Barta bounds for the 2pσ level of BHe⁶⁺ at R = 0.6

An electron in ℝ³ has H = −½Δ − 5/r_A − 2/r_B in atomic units, with A and B fixed 0.6 apart. With ξ = (r_A+r_B)/0.6 and η = (r_B−r_A)/0.6, 2pσ is f(ξ)g(η), where f has no node and g has one node. We enclose its energy E without any integral.

Bounds are rounded outwards (lower ones down, upper ones up). Gaps come from the printed bounds.

For E = −(50/9)p², 2r_Ar_B(H−E) acts on fg as the sum of
X = −(ξ²−1)∂² − 2ξ∂ + p²(ξ²−1) − 4.2ξ and Y = −(1−η²)∂² + 2η∂ + p²(1−η²) − 1.8η.
X's lowest eigenvalue α and Y's second β grow with p and cancel at 2pσ, so α + β ≥ 0 at some p proves E ≥ −(50/9)p². Barta's inequality, applied between the nodes, keeps them within the ranges of Xf/f and Yg/g for trial functions with the right numbers of nodes. These ratios have poles unless Xf and Yg vanish at the nodes.

From below, take p = 1.148, t = (ξ−1)/(ξ+1) in [0,1), and f = (ξ+1)^(0.83) e^(−1.148ξ)h(t). Then Xf/f has the term (2.296×1.83 − 4.2)ξ ≥ 0.00168, and the rest is −2.7357 − 0.6889t − [t(1−t)²h″ + (1 − 4.932t − 0.66t²)h′]/h. Put h = exp(∫v dt) with v = 0.13. That makes the rest
−2.8657 − 0.0646t + 0.1196t² − 0.0169t³,
whose turning and end values are −2.8657 at t = 0, −2.8748 at 0.29 and −2.8276 at 1. Adding the ξ term's 0.00168, α ≥ −2.874.
Put g = (η−0.42)exp(∫v dη) with v = ℓ + (η−0.42)(0.22 − 0.03η), where ℓ ≈ 0.5100 has the least degree that makes Yg vanish at 0.42. Then Yg/g = 1.3179 − 1.8η − 1.3179η² − (1−η²)(0.4070 + 0.1342η + 0.0290η² − 0.0140η³ + 0.0009η⁴) + 2η(0.4176 + 0.2326η − 0.03η²) − (−1.9884 − 1.0799η − 0.44η² + 0.06η³), the last bracket coming from differentiating the factor (η−0.42). That is
2.8993 − 0.0192η − 0.0348η² + 0.0282η³ + 0.0281η⁴ − 0.0140η⁵ + 0.0009η⁶,
whose turning and end values are 2.8985 at η = −1, 2.8943 at −0.82, 2.9016 at −0.23, 2.8829 at 0.73 and 2.8886 at 1. So β ≥ 2.882, α + β ≥ 0.008, and E ≥ −(50/9)(1.148)² ≥ −7.322. Here and below, coefficients are shown rounded, but each step and value uses the exact ones.

From above, take p = 1.135, and f = (ξ+1)^(0.85) e^(−1.135ξ)h(t). Then Xf/f has the term (2.27×1.85 − 4.2)ξ ≤ −0.0005, and the rest is −2.7795 − 0.7225t − [t(1−t)²h″ + (1 − 4.84t − 0.7t²)h′]/h. Put h = exp(∫v dt) with v = 0.13. That makes the rest
−2.9095 − 0.1102t + 0.1248t² − 0.0169t³,
whose turning and end values are −2.9095 at t = 0, −2.9355 at 0.49 and −2.9118 at 1. Adding the ξ term's −0.0005, α ≤ −2.910.
Put g = (η−0.42)exp(∫v dη) with v = ℓ + (η−0.42)(0.22 − 0.03η), where ℓ ≈ 0.5100 has the least degree that makes Yg vanish at 0.42. Then Yg/g = 1.2882 − 1.8η − 1.2882η² − (1−η²)(0.4070 + 0.1342η + 0.0290η² − 0.0140η³ + 0.0009η⁴) + 2η(0.4176 + 0.2326η − 0.03η²) − (−1.9884 − 1.0799η − 0.44η² + 0.06η³)
= 2.8696 − 0.0192η − 0.0051η² + 0.0282η³ + 0.0281η⁴ − 0.0140η⁵ + 0.0009η⁶,
whose turning and end values are 2.8985 at η = −1, 2.8634 at 0.44 and 2.8886 at 1. So β ≤ 2.899, α + β ≤ −0.011, and E ≤ −(50/9)(1.135)² ≤ −7.15.

At p = 1.148, α's floor −2.874 becomes −3.43 without the coefficient 0.13. At p = 1.148, β's floor 2.882 becomes 2.47 with the node 0.42 at 0.37, 2.68 with the node 0.42 at 0.47, 2.27 without the coefficient 0.22 and 2.81 without the coefficient −0.03. Without (ξ+1)^(0.83), Xf/f would fall like −1.904ξ and give no bound.

Tuning p, the nodes and the polynomials in the two exponents, of the listed degrees in t and η, gives these bounds on E. It starts from a fit to the finite-difference results below. The slack is how far the floors lie under α and β at the true p.
degrees | lower | upper | gap/(−E) | slack under α, β | time
0, 1 | −10.2 | −5.8 | 61% | 0.6, 0.5 | 30 ms
0, 2 | −8.45 | −6.82 | 22% | 0.6, 0.06 | 40 ms
1, 3 | −7.274 | −7.220 | 0.74% | 0.002, 0.003 | 60 ms
1, 4 | −7.270 | −7.227 | 0.59% | 0.002, 0.001 | 60 ms
2, 5 | −7.26178 | −7.26102 | 0.010% | 0.0002, 1×10⁻⁵ | 50 ms
3, 7 | −7.261250 | −7.261226 | 0.00033% | 1×10⁻⁶, 1×10⁻⁶ | 80 ms
4, 9 | −7.26124355 | −7.26124299 | 7.7×10⁻⁶% | <10⁻⁶, <10⁻⁶ | 0.1 s

Finite differences, uncertified, give E ≈ −7.26124 and α = −β ≈ −2.890, with g vanishing at η ≈ 0.421.